Ground state of a quantum graph with four independent loops and two Dirichlet ends

The wires are AD, AG, CE, CF, DE, FG, DO of length 1; AB, BC, BE, BG, FO of length 3. On each, the Hamiltonian is −d²/dx². At an end marked O, ψ = 0. At the vertices A to G, ψ is continuous and its outgoing slopes add up to zero. Bound the lowest level λ₁.

Bounds are rounded outwards (lower ones down, upper ones up), and the tabulated energies are rounded up. Gaps come from the printed bounds.

The total length is 22, and every point has two routes to O that share no wire, so rearrangement onto an interval gives λ₁ ≥ π²/484 ≥ 0.0203.

The torsion function w solves −w″ = 1. Its vertex values, named after the vertices, obey Σ(own − neighbour's)/ℓ = Σℓ/2, summed over a vertex's wires, of lengths ℓ:

14A − 2B − 6D − 6G = 15
−A + 4B − C − E − G = 18
−2B + 14C − 6E − 6F = 15
−2A + 6D − 2E = 3
−2B − 6C − 6D + 14E = 15
−6C + 14F − 6G = 15
−6A − 2B − 6F + 14G = 15

So (A, B, C, D, E, F, G) = (744, 948, 810, 515, 744, 735, 810)/38.

wire | ℓ | w, with x from the first end | maximum | ∫w | ∫w²
AB | 3 | 372/19 + 125x/38 − x²/2 | 474/19 at B | 69.039 | 1596.359
AD | 1 | 372/19 − 105x/19 − x²/2 | 372/19 at A | 16.649 | 280.221
AG | 1 | 372/19 + 85x/38 − x²/2 | 405/19 at G | 20.531 | 421.762
BC | 3 | 474/19 + 11x/38 − x²/2 | 24.99 at x = 11/38 | 71.645 | 1714.624
BE | 3 | 474/19 − 11x/38 − x²/2 | 474/19 at B | 69.039 | 1596.359
BG | 3 | 474/19 + 11x/38 − x²/2 | 24.99 at x = 11/38 | 71.645 | 1714.624
CE | 1 | 405/19 − 47x/38 − x²/2 | 405/19 at C | 20.531 | 421.762
CF | 1 | 405/19 − 28x/19 − x²/2 | 405/19 at C | 20.412 | 416.987
DE | 1 | 515/38 + 124x/19 − x²/2 | 372/19 at E | 16.649 | 280.221
FG | 1 | 735/38 + 47x/19 − x²/2 | 405/19 at G | 20.412 | 416.987
DO | 1 | 515/38 − 248x/19 − x²/2 | 515/38 at D | 6.860 | 62.362
FO | 3 | 735/38 − 94x/19 − x²/2 | 735/38 at F | 594/19 | 419.662

For a positive function, the least value of −w″/w is a lower bound (Barta), so λ₁ ≥ 1/max w ≥ 0.04001. As a trial state, w gives λ₁ ≤ ∫w/∫w² ≈ 434.675/9341.93, at most 0.04653.

Grounding one more vertex (ψ = 0 there) gives a lowest level of at most λ₂. The new torsion function peaks at 10.67 for A, 6.372 for B, 9.702 for C, 13.71 for D, 10.67 for E, 11.33 for F and 9.702 for G. With B grounded it has A = 126/23, C = 141/23, D = 191/46, E = 126/23, F = 291/46, G = 141/23 and peaks on CF and on FG, so Barta gives λ₂ ≥ 0.156.

The energy of w is 434.675/9341.93 ≈ 0.04653, and its variance is 22/9341.93 − 0.04653² ≈ 0.000190. Temple's bound is 0.04653 − 0.000190/(0.156 − 0.04653), so λ₁ ≥ 0.04479, above Barta's 0.04001. Each further step solves −v″ = w and replaces w by v. The table gives its energy and variance, and Temple's bound both with λ₂ ≥ 0.156 and with λ₂ ≥ 0.499, which an exact count of levels proves.

step | upper | variance | lower, with 0.156 | with 0.499 | smaller gap/upper | time so far
1 | 0.0465296 | 0.000190 | 0.04479 | 0.04610 | 0.92% | <1 ms
2 | 0.0463619 | 5.3×10⁻⁷ | 0.0463570 | 0.0463607 | 0.0026% | 2 ms
3 | 0.04636084021 | 3.91×10⁻⁹ | 0.0463608045 | 0.0463608315 | 1.9×10⁻⁵% | 4 ms